The Ising ferromagnet in a field on a two-dimensional net with coordination 3, 5 and 6, from its Lee–Yang zeros

The infinite net has sites A, B and C in each cell (r₁,r₂). The bonds are A–A(0,1), A–B, A–C, A–C(0,−1), B–C(1,−1), B–C(1,1), C–C(0,1) and their translates, where a bare letter means cell 0. Relative to all spins up, each bond of unlike spins has weight u = e^(−2βJ) = 2/3, and each down spin z = e^(−2βh) = 1/2. Bound p = lim (ln Z)/N per site.

Bounds, including that on the zeros' angle, are rounded outwards (lower ones down, upper ones up). Gaps come from the printed numbers.

By Lee and Yang all zeros lie at z = e^(iθ), so p is the mean of g(x) = ½ ln(1/4 + (1/2)x) over x = 2 − 2cos θ in [0, 4], and g's derivatives alternate in sign. The cluster expansion p = Σ bₖzᵏ gives cₖ = ⟨cos kθ⟩ = −k bₖ, and then ⟨x⟩ = 2 − 2c₁, ⟨x²⟩ = 6 − 8c₁ + 2c₂, and so on.

A cell has one site of coordination 3, one site of coordination 5 and one site of coordination 6, seven bonds, two triangles and three four-rings. Expanding the density of down spins on Weitz's tree of self-avoiding walks gives, per cell of three sites:
3b₁ = u³ + u⁵ + u⁶, so c₁ = −376/2187
3b₂ = (1/2)u⁶ + 2u⁷ − (1/2)u¹⁰ − 2u¹¹ − (3/2)u¹², so c₂ ≈ −0.07840
3b₃ = u⁸ + (4/3)u⁹ + 5u¹⁰ + 3u¹¹ − 11u¹² − 11u¹³ + (4/3)u¹⁵ + 2u¹⁶ + 6u¹⁷ + (10/3)u¹⁸, so c₃ ≈ −0.06823
3b₄ = u¹⁰ + 10u¹¹ + (53/4)u¹² − 13u¹³ − 21u¹⁴ − 24u¹⁵ − 44u¹⁶ + 10u¹⁷ + 78u¹⁸ + 42u¹⁹ − (37/4)u²⁰ − 5u²¹ − 10u²² − 20u²³ − (35/4)u²⁴, so c₄ ≈ −0.06533
3b₅ = 8u¹² + 29u¹³ + 9u¹⁴ − (64/5)u¹⁵ − 68u¹⁶ − 204u¹⁷ − 67u¹⁸ + 200u¹⁹ + 196u²⁰ + 236u²¹ + 207u²² − 220u²³ − 417u²⁴ − (594/5)u²⁵ + 58u²⁶ + 21u²⁷ + 49u²⁸ + 70u²⁹ + (126/5)u³⁰, so c₅ ≈ −0.05762
The next cₖ are about −0.0500, −0.0392, −0.0281, −0.0164.

For k = 0, 1, …, the moments mₖ = ⟨xᵏ⟩ begin 1, 5126/2187, 1278754/177147, then about 24.3534, 85.8263, 310.342. The means of (4 − x)xᵏ begin 3622/2187, 382070/177147, then about 4.52099, 11.5874, 32.9631. These means, and the rules and series below, use the unrounded cₖ.

A Gauss, Radau or Lobatto rule replaces the spectrum by a few weighted nodes with the same moments up to order K, fixing none, one or both ends of x's range as nodes. The others are the roots of a polynomial that is orthogonal under the weight which vanishes at those ends. The rule integrates a Hermite interpolant of g, whose remainder has one sign, so rules with a node at 0 give lower bounds and the others upper bounds.
K = 1: Lobatto gives 0.4140 g(0) + 0.5860 g(4) ≈ −0.2870 + 0.2376, so p ≥ −0.050.
   Gauss gives g(2.344), so p ≤ 0.177.
K = 2: Radau gives 0.23896 g(0) + 0.7610 g(3.080) ≈ −0.1656 + 0.2215, so p ≥ 0.055.
   Radau gives 0.6139 g(1.302) + 0.3861 g(4) ≈ −0.032 + 0.157, so p ≤ 0.125.
K = 3: Lobatto gives 0.1568 g(0) + 0.54045 g(2.096) + 0.30275 g(4) ≈ −0.109 + 0.070 + 0.123, so p ≥ 0.084.
   Gauss, from the roots of x² − 4.3097x + 2.8827, gives 0.4288 g(0.8279) + 0.5712 g(3.482) ≈ −0.088 + 0.197, so p ≤ 0.109.
K = 4: Radau, from the roots of x² − 5.101x + 5.321, gives 0.1095 g(0) + 0.4120 g(1.462) + 0.4785 g(3.639) ≈ −0.0759 − 0.0040 + 0.1740, so p ≥ 0.0941.
   Radau, from the roots of x² − 3.3289x + 1.6054, gives 0.3239 g(0.5851) + 0.4380 g(2.744) + 0.23813 g(4) ≈ −0.0990 + 0.1059 + 0.0966, so p ≤ 0.1035.

Gaps are relative to the last row's midpoint, p ≈ 0.100.
K | p ≥ | p ≤ | gap/p
5 | 0.0977 | 0.1015 | 3.8%
6 | 0.0991 | 0.1007 | 1.6%
7 | 0.09976 | 0.10040 | 0.64%
8 | 0.10000 | 0.10027 | 0.27%
9 | 0.10010 | 0.10022 | 0.12%
These rules and 9 exact moments took 3 s. Up to K = 1 the lower rules don't beat the trivial p ≥ 0. The cluster expansion begins with about 0.085963 + 0.0097998 + 0.0028427 + 0.0010208 ≈ 0.09963. Over a range of z, K = 8 gives:
z | p ≥ | p ≤
1/10 | 0.017608 | 0.017609
1/4 | 0.045863 | 0.045865
1/2 | 0.10000 | 0.10027
3/4 | 0.1653 | 0.1728
9/10 | 0.200 | 0.233

The magnetization is M = ⟨(3/4)/(1/4 + (1/2)x)⟩. That function's derivatives have the opposite signs, so the K = 9 rules swap sides and give 0.7569 ≤ M ≤ 0.7591. The lowest node of the upper rule for p, x = 0.229, proves that zeros come within 0.484 radians of z = 1.